Quantum Max Cut on a bipartite graph with 9 vertices and 12 edges

On 9 qubits, hᵢⱼ = (1 − SWAPᵢⱼ)/2 projects on a singlet. Bound the top eigenvalue λ of Σ hᵢⱼ over the 12 edges 1–2, 1–4, 2–3, 2–7, 2–9, 3–4, 4–5, 4–7, 5–6, 6–7, 7–8, 8–9.

Bounds are rounded outwards (lower ones down, upper ones up). Percentages come from the printed bounds, and the share of λ that the matching achieves is rounded down.

Any state's score bounds λ from below. A maximum cut, {1,3,5,7,9} | {2,4,6,8}, takes every edge, and scores 12/2 as a product state. Singlets on the matching 2–9, 3–4, 5–6, 7–8 leave 1/4 on the other edges, and score 4 + 8/4 = 6.

From above, a star of d edges has Σh ≤ (d+1)/2, so the positive parts of 2⟨h⟩ − 1 form a fractional matching. Its dual, yᵢ + yⱼ ≥ 1 with y = 1 on {2,4,6,8} (0 elsewhere), gives λ ≤ (12 + 4)/2 = 8.

Squares of Hermitian operators are nonnegative, and expand by h² = h and {hᵢⱼ, hᵢₖ} = (hᵢⱼ + hᵢₖ − hⱼₖ)/2. Images are under the 4 symmetries generated by (2 4)(5 9)(6 8) and (1 3).
  (5 − 2(h₁₂ + h₂₃ + h₂₇ + h₂₉))² = 25 − 10(h₁₂ + h₂₃ + h₂₇ + h₂₉) − 2(h₁₃ + h₁₇ + h₁₉ + h₃₇ + h₃₉ + h₇₉), weight 3, 2 images
  (3 − 2(h₅₆ + h₆₇))² = 9 − 6(h₅₆ + h₆₇) − 2h₅₇, weight 5, 2 images
The weighted sum is ≥ 0, with constant 2×3×25 + 2×5×9 = 240. Dropping non-edges, each coefficient of −h should reach 30:
  1–2, 1–4, 2–3, 3–4: 3×10 = 30
  2–7, 4–7: 3×10 = 30
  2–9, 4–5: 3×10 = 30
  5–6, 8–9: 5×6 = 30
  6–7, 7–8: 5×6 = 30
So λ ≤ 240/30 = 8.

Diagonalization certifies 7.70287 ≤ λ ≤ 7.70288. Measured from the lower end, the stars are 3.9% off and these squares 3.9%. At level k of a hierarchy, a semidefinite program finds the best sum of squares of degree-k polynomials in Paulis or swaps:
  Pauli level 1 (17 moments): λ ≤ 12.0001, 56% off
  swap level 1 (152 moments): λ ≤ 7.7518, 0.64% off
  Pauli level 2 (152 moments, 0.1 s): λ ≤ 7.7192, 0.21% off
  swap level 1 plus products of two edges (345 moments, 0.2 s): λ ≤ 7.70288, <0.001% off

Uncertified ⟨h⟩ at swap level 1 (in brackets, the top eigenstate), for one edge of each symmetry class: 0.64 (0.64) on 1–2, 0.57 (0.57) on 2–7, 0.58 (0.57) on 2–9, 0.81 (0.82) on 5–6, 0.63 (0.60) on 6–7.

Total spin 9/2 scores 0. For each lower total spin S, the top eigenvalue, and its bound from swap level 1 with ⟨hS²⟩ = S(S+1)⟨h⟩ imposed:
  S = 7/2, irrep [8,1], dimension 9 − 1 = 8: x/2 ≈ 3.177, where x³ − 10x² + 26x − 18 = 0; bound 3.177
  S = 5/2, irrep [7,2], dimension 36 − 9 = 27: 5.432; bound 5.508
  S = 3/2, irrep [6,3], dimension 84 − 36 = 48: 6.839; bound 7.014
  S = 1/2, irrep [5,4], dimension 126 − 84 = 42: 7.703; bound 7.747
Only S = 1/2 has a bound reaching λ.

By the printed squares alone, the matching achieves 6/8 ≥ 75.0% of λ.